A donor at the edge of a square quantum well in a magnetic field

An electron between hard walls at z = 0 and 0.75 has H = ½(p + A)² − 1/r, with r measured from z = 0 on the axis, and A = 2.5(−y, x), in effective atomic units. In the continuum, enclose E, the lowest level with L_z = 0, measured from (8/9)π² + 2.5.

Bounds are rounded outwards (lower ones down, upper ones up), with the costs Δ rounded down, and θ and the lowest K up. Percentages come from the printed bounds, and the one after “at most” is rounded up.

With ρ the distance in the plane, 1/r ≤ 1/ρ, and dropping the diamagnetic term gives the two-dimensional level n = 1/2, E ≥ −2 − 2.5, the last term being B(L_z − 1)/2.

Subband n is sin(nπz/0.75). The next six subbands, 2, 3, 4, 5, 6 and 7, cost 3, 8, 15, 24, 35 and 48 times (8/9)π² more than the lowest, or at least Δ = 26.3, 70.1, 131, 210, 307 and 421. Hydrogen's ground state and the diamagnetic inequality give ⟨1/r⟩ ≤ √(2⟨K⟩) for the whole kinetic energy K. The ratio of that bound to K's excess over the threshold falls as K grows. So in the higher subbands it is greatest at their lowest K, about 37.6, where it's √75.2/26.3 ≤ θ = 0.33. So 0.67Δ is left after the attraction. Let V(ρ) be the elements of 1/r from the lowest subband, with V₁ the diagonal one. Keeping that subband alone, the planar well of depth V₁ bounds E from above. Completing a square with each higher subband's remaining cost gives the deeper well W = V₁ + ΣV²/(0.67Δ), which bounds it from below. The table shows three of the V. Its W sums five, unrounded, and charges the rest of the variance to the sixth Δ.
ρ | 1/ρ | V₁ | V to 2 | V to 3 | V to 4 | variance of 1/r | W | 0.69/ρ − 0.36 + 3.125ρ²
0.03 | 33.3 | 3.20 | 1.5 | 0.80 | 0.58 | 3.6 | 3.34 | 22.6
0.05 | 20.0 | 3.13 | 1.4 | 0.70 | 0.47 | 2.8 | 3.25 | 13.4
0.07 | 14.3 | 3.06 | 1.3 | 0.60 | 0.38 | 2.2 | 3.16 | 9.51
0.1 | 10.0 | 2.93 | 1.1 | 0.46 | 0.27 | 1.6 | 3.01 | 6.57
0.2 | 5.00 | 2.51 | 0.71 | 0.18 | 0.078 | 0.54 | 2.54 | 3.22
0.4 | 2.50 | 1.84 | 0.29 | 0.014 | 0.011 | 0.084 | 1.84 | 1.87
0.6 | 1.67 | 1.41 | 0.13 | −0.0071 | 0.0049 | 0.018 | 1.41 | 1.92
0.8 | 1.25 | 1.13 | 0.069 | −0.0075 | 0.0031 | 0.0049 | 1.13 | 2.50
1 | 1.00 | 0.932 | 0.040 | −0.0055 | 0.0021 | 0.0016 | 0.932 | 3.46
The last column is proved to exceed W, so E ≥ −2.5 + 0.36 − 0.69²/(2·0.5²) ≥ −3.10. The mean squared separation along z is 0.5625·(1/3 − 0.5/π²) ≈ 0.159, so far out V₁ ≈ 1/ρ − 0.0795/ρ³.

Fine staircases put V₁'s level between −1.6977 and −1.6910, so E ≤ −1.6910. All the V² add up to the variance of 1/r in the lowest subband, so W's sum can stop after a few terms, with the remainder charged to the next Δ:
terms | next Δ | lower | gap/binding | seconds
0 | 26.3 | −1.7112 | 1.2% | 0.6
1 | 70.1 | −1.7098 | 1.1% | 0.6
2 | 131 | −1.7097 | 1.1% | 0.6
3 | 210 | −1.7097 | 1.1% | 0.6
5 | 421 | −1.7097 | 1.1% | 0.6
So one subband misses at most 1.2% of the binding energy, which is taken at the upper bound. The staircases' own error is 36% of the last gap.

The one-subband state has ⟨ρ⟩ ≈ 0.508 and ⟨V₁⟩ ≈ 1.74, and ⟨V²⟩/Δ is 0.20/26.3 ≈ 0.0076 for 2, 0.022/70.1 ≈ 3.1e-4 for 3, 0.0080/131 ≈ 6.1e-5 for 4, 0.0028/210 ≈ 1.3e-5 for 5 and 0.0015/307 ≈ 4.9e-6 for 6 (uncertified).

Scaling the whole geometry, with each E measured from its own subband:
width | θ | lower | upper | gap/binding
0.225 | 0.097 | −2.60438 | −2.59965 | 0.18%
0.45 | 0.2 | −2.10836 | −2.09887 | 0.45%
0.6 | 0.27 | −1.8849 | −1.8711 | 0.74%
0.75 | 0.33 | −1.7097 | −1.6910 | 1.1%
0.9 | 0.41 | −1.5690 | −1.5437 | 1.6%